Relaxation rate of a birth–death process with saturable gain

A count n = 0, 1, 2, … rises by one at rate b(n) = 16(n + 1)/(n + 5) (saturable gain) and falls by one at rate d(n) = 3n + 4n²/(n² + 16) (decay + sigmoidal predation). Bound the generator's gap Δ, with no cut-off on n.

Bounds are rounded outwards (lower ones down, upper ones up), and the constant B in Hardy's inequality is rounded up. Percentages come from the printed bounds.

For any observable f, the differences f(n+1) − f(n) decay under a tridiagonal matrix whose row n is −d(n), a(n) = b(n) + d(n+1), −b(n+1). Constants drop out, so its lowest level is Δ. A positive trial vector with successive ratios v(n) gives Chen's Barta-type bound Δ ≥ inf κ(n), κ = a(n) − d(n)/v(n−1) − b(n+1)v(n).
With v = 1, κ = (3n⁶ + 39n⁵ + 191n⁴ + 1365n³ + 4202n² + 14352n + 8992)/[(n + 6)(n + 5)(n² + 16)(n² + 2n + 17)], and runs 281/255, 2.04, 437/175, 601/225, 2.73, 2.75, …. Its least value is at n = 0, so Δ ≥ 281/255.

From π(n+1)/π(n) = b(n)/d(n+1), the equilibrium π runs 0.261, 0.258, 0.203, 0.133, 0.076, 0.039, 0.018, 0.0076, 0.0030, …, with median 1. Hardy's inequality gives Δ ≥ 1/(4B), where B is the largest product of a tail's probability and the resistance Σ1/(πb) between it and the median. From the unrounded π, the largest on each side are 1/b(0) = 5/16 for n = 0 and 0.2780 × 1.446 for n ≥ 3. So Δ ≥ 1/(4 × 0.402) ≥ 0.621.

To force κ ≥ x, take p(n) = b(n+1)v(n) from the pivots p(n) = a(n) − x − b(n)d(n)/p(n−1). Long values of b, d and a are shown to five digits, but used unrounded:
n | b | d | a | p at x = 2.17, rounded down | at 2.19, up
0 | 3.2 | 0 | 547/85 | 4.26 | 4.25
1 | 16/3 | 55/17 | 182/15 | 5.91 | 5.89
2 | 48/7 | 6.8 | 3027/175 | 7.23 | 7.2
3 | 8 | 10.44 | 22 | 8.27 | 8.21
4 | 80/9 | 14 | 9715/369 | 9.11 | 8.99
5 | 9.6 | 715/41 | 1974/65 | 9.82 | 9.56
6 | 112/11 | 270/13 | 34.197 | 10.4 | 9.89
7 | 32/3 | 1561/65 | 568/15 | 11 | 9.78
8 | 144/13 | 27.2 | 41.417 | 11.8 | 8.43
9 | 80/7 | 2943/97 | 9110/203 | – | 1.56
10 | 176/15 | 970/29 | 48.266 | – | −205
As p(8) ≥ b(9), continue with v = 1. Then κ(9 + j) − 2.17 ≥ (83j⁶ + 5561j⁵ + 150055j⁴ + 2145475j³ + 17442302j² + 77726804j + 149645560)/[100(j + 14)(j + 15)(j² + 20j + 116)(j² + 18j + 97)] ≥ 0, so Δ ≥ 2.17. The pivot −205 shows that a finite block has a level at or below 2.19, so Δ ≤ 2.19.

The same two tests, with x optimized:
pivots kept | tail v | Δ ≥ | Δ ≤ | width over the best upper bound | seconds
2 | 1 | 1.66 | 4.25 | 119% | 0.4
4 | 1 | 2.07 | 2.80 | 34% | 0.3
6 | 1 | 2.161 | 2.36 | 9.1% | 0.3
9 | 1 | 2.17783 | 2.195 | 0.79% | 0.3
11 | 1 | 2.17859 | 2.1808 | 0.10% | 0.3
13 | 1 | 2.17866 | 2.17890 | 0.011% | 0.3
15 | 1 | 2.17867 | 2.17870 | 0.0014% | 0.4

So 2.17867 ≤ Δ ≤ 2.17870, a width of 0.0014% of the upper bound. Hardy reaches 29% of that bound, and v = 1 reaches 51%. The test function n has ⟨b⟩/Var n ≈ 6.03/2.71, about 1.02 times that bound (uncertified).